Ising network of six spins with a mode that stretches two bonds

With Pauli matrices X, Y, Z, and no cut-off on the quanta, whose energy is the unit,
H = h + a†a + gV(a + a†), g = 0.4,
h = 0.5(X₁ + X₂ + X₃ + X₄ + X₅ + X₆) − 0.5(Z₁Z₂ + Z₁Z₄ + Z₂Z₃ + Z₂Z₅ + Z₂Z₆ + Z₃Z₄ + Z₃Z₆ + Z₄Z₅),
V = Z₁Z₄ + Z₂Z₃.
Enclose the lowest energy E.

Bounds are rounded outwards (lower ones down, upper ones up). Gaps come from the printed numbers.

h has the lowest level −4.624. With |A|² = A†A, dropping |a + gV|² leaves h − 0.16V² ≥ −5.191, where
V² = 2 + 2Z₁Z₂Z₃Z₄.
The bound ignores the commutators
C = [h, V] = −i(Y₁Z₄ + Z₁Y₄ + Y₂Z₃ + Z₂Y₃),
D = [V, C] = −2(X₁ + X₂ + X₃ + X₄),
C†C = 4 + 2(X₁X₄ + X₂X₃) + 2(Y₁Y₂Z₃Z₄ + Y₁Z₂Y₃Z₄ + Z₁Y₂Z₃Y₄ + Z₁Z₂Y₃Y₄).

Eigenstates have ⟨[H, Va]⟩ = ⟨(C − V)a − gV²⟩ = 0. Adding cg times this and its adjoint turns the square into |a + g(1 − c)V − gcC|², and leaves h − g²[(1 + c²)V² − c(1 − c)D + c²C†C]. Its lowest level, a lower bound on E for any c, is at least −5.180 at c = 0.03, −5.175 at 0.05, −5.167 at 0.1, −5.169 at 0.15 and −5.180 at 0.2 (near the best of eleven values tried, 20 ms in all). For c = 0.1 the operator is
h − 0.1616V² + 0.0144D − 0.0016C†C = −0.3296 + 0.4712(X₁ + X₂ + X₃ + X₄) + 0.5(X₅ + X₆) − 0.5(Z₁Z₂ + Z₁Z₄ + Z₂Z₃ + Z₂Z₅ + Z₂Z₆ + Z₃Z₄ + Z₃Z₆ + Z₄Z₅) − 0.0032(X₁X₄ + X₂X₃) − 0.0032(Y₁Y₂Z₃Z₄ + Y₁Z₂Y₃Z₄ + Z₁Y₂Z₃Y₄ + Z₁Z₂Y₃Y₄) − 0.3232Z₁Z₂Z₃Z₄.

The adiabatic bound works with the coordinate q = (a + a†)/2 instead. The zero-point energy of an oscillator of frequency κ gives a†a ≥ (1 − κ²)q² − (1 − κ)/2, and what is left can be minimized at each q. The lowest level of h + 0.8qV is concave in q, so it lies above its chords, and its slope is at most 1.6 in size. At q = −1, −0.8, …, 1 it is at least −6.073, −5.773, −5.476, −5.185, −4.9, −4.624, −4.362, −4.122, −3.918, −3.773, −3.72. With κ = 0.35 the worst piece is −4.573 + 1.5q + 0.8775q² − 0.325, at q ≈ −0.855, so E ≥ −5.540. A finer grid gives −5.538 at κ = 0.35, and a coherent state at q = −0.75 gives E ≤ −5.135.

Ritz gives −4.990 with 1 quantum, −5.106 with 2, −5.1447 with 4 and −5.1460234 with 8. From below, E ≥ x if every 64×64 pivot Fₙ = h + n − x − (n + 1)g²VFₙ₊₁⁻¹V is positive, where a completed square shows Fₙ ≥ n/2 for large n. With that and Ritz at 16 quanta, E is in [−5.1460236, −5.1460235] (90 ms). Relative to the shift from h's level (≈ 0.522) the gaps are 8.6% (square), 4.0% (commutator) and 75% (adiabatic).

uncertified means | h | V² | D | C†C
lowest level at c = 0 | −4.61 | 3.63 | 2.66 | 4.49
at c = 0.1 | −4.60 | 3.67 | 2.48 | 4.45
Ritz state, with ⟨a†a⟩ ≈ 0.54 | −4.58 | 3.70 | 2.26 | 4.54

As g varies, with the lower bounds on the left:
g | square | commutator (c) | adiabatic (κ) | E | coherent state
0.1 | −4.659 | −4.656 (0.15) | −4.803 (0.82) | [−4.654, −4.653] | −4.652
0.2 | −4.763 | −4.755 (0.15) | −5.008 (0.65) | [−4.748, −4.747] | −4.741
0.3 | −4.940 | −4.924 (0.15) | −5.250 (0.5) | [−4.909, −4.908] | −4.899
0.4 | −5.191 | −5.167 (0.1) | −5.538 (0.35) | [−5.147, −5.146] | −5.135
0.6 | −5.930 | −5.895 (0.1) | −6.315 (0.15) | [−5.868, −5.867] | −5.858
0.8 | −6.995 | −6.961 (0.05) | −7.401 (0.1) | [−6.931, −6.930] | −6.925